The shared proton in IHI⁻

In IHI⁻, let x be the part of the nuclei's displacement that changes sign when the proton moves from one I to the other, and y the accompanying part that does not, in mass-weighted units of 0.361 and 1.88 √u Å. In cm⁻¹, on the whole plane,

H = −130 ∂²/∂x² − 4.78 ∂²/∂y² + V(x) + 1010(y − x²)², V = 408x² + 72.6x⁴.

The surface was fitted to CCSD(T)/def2-TZVPPD energies near the valley, for |x| ≤ 1.25 (rms error 10 cm⁻¹); the rounded numbers define H. With other modes frozen and an approximate barrier, its splittings can be far from the molecule's. Bound the lowest levels that are even and odd in x, E₀ and E₁, and δ = E₁ − E₀. All claims are about this model, not about experiment.

Bounds, including intermediate ones and derived ones, are rounded outwards (lower ones down, upper ones up). Percentages and values of δ come from the printed numbers.

The valley y = x² has one minimum, at the centre. At each x, the motion in y is an oscillator with ground energy √(4.78·1010) ≥ 69.482. Replacing it by that number lowers H (Brattsev and Epstein's form of the Born–Oppenheimer bound). The remaining −130 d²/dx² + V has certified levels above 245.398 and 761.850, so E₀ and E₁ are at least 314.880 and 831.332.

The same oscillator state, f(x)exp(−a(y − x²)²/2) with a = √(1010/4.78), gives Born and Huang's upper bounds. Its dependence on x adds 2·130·ax² ≤ 3779.4x² to V, and the levels are at most 808.973 and 2291.292. Holding the Gaussian at y = 0.18 instead turns V into 32.724 + 44.4x² + 1082.6x⁴, and gives 389.483 and 1123.076.

For a convergent lower bound, set aside 0.05 of the spring as a fixed oscillator:

1010(y − x²)² = 50.5(y − 0.18)² + 959.5S² − (50.5/0.95)(x² − 0.18)², S = y − 0.18 − (x² − 0.18)/0.95.

V plus the negative term is about −4376.196 + 1010.4x² + 19.4421(x² − 15)². So H is two oscillators, with quanta 724.85 and 31.073, plus squares. Bazley and Fox's S² ≥ SPS, with P the projector on products of N states in x, of one parity, and L in y, and the like for the other square, leaves a finite matrix. The upper ends are Ritz values in (N + 1) × (L + 1) states. Past 8 × 6, each row is the tightest on E₀ of three sizes tried.

N × L | E₀ | E₁ | δ | time
3 × 2 | [326, 417] | [834, 1062] | [417, 736] | 20 ms
4 × 3 | [348, 413] | [865, 1041] | [452, 693] | 20 ms
6 × 4 | [356, 398] | [896, 1035] | [498, 679] | 30 ms
8 × 6 | [372, 391] | [959, 1027] | [568, 655] | 50 ms
8 × 11 | [383.4, 386.1] | [1020.5, 1022.4] | [634.4, 639.0] | 70 ms
8 × 19 | [385.160, 385.231] | [1021.882, 1021.921] | [636.65, 636.77] | 200 ms
8 × 33 | [385.20584, 385.20670] | [1021.9032, 1021.9124] | [636.696, 636.707] | 500 ms

This passes the adiabatic lower bound at 3 × 2. Relative to the zero-point energy 385, that bound is off by 18%, Born and Huang's by 110% and the fixed Gaussian's by 1.1%. For this model of IHI⁻, the best bounds above give 636.696 ≤ δ ≤ 636.707. Differences of one-sided bounds are not bounds: the valley alone gives δ ≈ 516.452 (too low), Born and Huang's state gives δ ≈ 1482.319 (too high) and the fixed Gaussian gives δ ≈ 733.593 (too high).

Gaps and ratios use the printed bounds unless stated. Intermediate decimals and uncertified values are each rounded from full precision.